Certified correlations of the spin-1 Heisenberg chain with biquadratic exchange

Each site n ∈ ℤ has a spin Sₙ of length 1 (ħ = 1), and

H = Σₙ [Sₙ·Sₙ₊₁ − 0.25 (Sₙ·Sₙ₊₁)²].

Bound the mean of O = (Sₙ·Sₙ₊₁)², averaged over n, in every ground state, and then other correlations.

Bounds are rounded outwards (lower ones down, upper ones up). Widths come from the printed bounds.

The spectrum of O runs from 1 to 4. A matrix-product state of bond dimension χ = 48 has energy at most U = −2.0153 per site. A ground state of H is a trial state for H + tΣₙO, so if that operator's energy is at least L(t), then t⟨O⟩ ≥ L(t) − U.

For t = 0.5, that operator is the sum of the translates of

K = 0.5 S₁·S₂ + 0.5 S₂·S₃ + 0.125 (S₁·S₂)² + 0.125 (S₂·S₃)².

For total spin 1, with S₁ + S₂ of length 0, 1 or 2, the matrix is [[−1/3, 7√3/24, √5/24], [7√3/24, −3/8, √15/24], [√5/24, √15/24, 5/24]]. The sectors of K begin at −0.75 for total spin 0, −(1 + √6)/4 ≈ −0.8624 for 1, −0.25 for 2 and 1.25 for 3. So ⟨O⟩ ≥ (−0.863 + 2.0153)/0.5 ≥ 2.304.

For t = −2, take

K = 0.5 S₁·S₂ + 0.5 S₂·S₃ − 1.125 (S₁·S₂)² − 1.125 (S₂·S₃)².

For total spin 1, with S₁ + S₂ of length 0, 1 or 2, the matrix is [[−7, 17√3/24, −3√5/8], [17√3/24, −33/8, 11√15/24], [−3√5/8, 11√15/24, −35/8]]. The sectors of K begin at −3.25 for total spin 0, −(21 + 3√14)/4 ≈ −8.0562 for 1, −2.75 for 2 and −1.25 for 3. So ⟨O⟩ ≤ (−8.057 + 2.0153)/(−2) ≤ 3.021.

Averaged over translations, any state's density matrix on S₁…S₆ has equal marginals on its first and last five spins. Minimizing the energy over all such matrices, at round values of t picked with hindsight from the optimization below, gives:

t | L(t) | ⟨O⟩
−2 | −7.697 | ≤ 2.841
−1 | −4.851 | ≤ 2.836
−0.5 | −3.448 | ≤ 2.866
0.2 | −1.5624 | ≥ 2.264
0.5 | −0.844 | ≥ 2.342
1 | −0.041 | ≥ 1.974

With t optimized for each side, and shown rounded, the interval closes as follows. Each row rests on separate certificates, which are not printed. At infinite t, H drops out, which leaves a bound on O alone, such as an end of its spectrum. Widths are fractions of the operator's spectral range.

cluster | L(0) | best t (lower, upper) | ⟨O⟩ | width | time
S₁S₂ | −3.00001 | 0.5833, −∞ | 2.311 to 4 | 56% | 0.04 s
S₁S₂S₃ | −2.186 | 0.566, −19 | 2.312 to 3.000 | 23% | 0.04 s
S₁…S₄ | −2.186 | 0.566, −19 | 2.312 to 3.000 | 23% | 0.06 s
S₁…S₅ | −2.083 | 0.392, −1.16 | 2.359 to 2.836 | 16% | 0.1 s
S₁…S₆ | −2.083 | 0.392, −1.16 | 2.359 to 2.836 | 16% | 0.3 s

Without any U, S₁…S₆ allows 1 to 2.880; with U = −1.49999 (χ = 1), 1.512 to 2.880; with U = −1.911 (χ = 2), 2.137 to 2.878; with U = −1.982 (χ = 4), 2.280 to 2.858.

The same method bounds other means. The last two columns, from the density matrix that gives L(0) and from the trial state, are uncertified.

operator | spectral range | proved on S₁…S₆ | width | at L(0) | trial state
Sₙ·Sₙ₊₁ | 3 | −1.437 to −1.306 | 4.4% | −1.419 | −1.383
(Sₙ·Sₙ₊₁)² | 3 | 2.359 to 2.836 | 16% | 2.653 | 2.528
Sₙ·Sₙ₊₂ | 3 | 0.620 to 0.985 | 12% | 0.864 | 0.792
Sₙ·Sₙ₊₃ | 3 | −1.201 to −0.540 | 22% | −0.890 | −0.670
Sₙ·Sₙ₊₄ | 3 | 0.375 to 0.985 | 20% | 0.864 | 0.527

These averages over n have consequences. The spins Sₙ and Sₙ₊₁ are entangled for at least some n, as −1.306 < −1, the limit for separable states.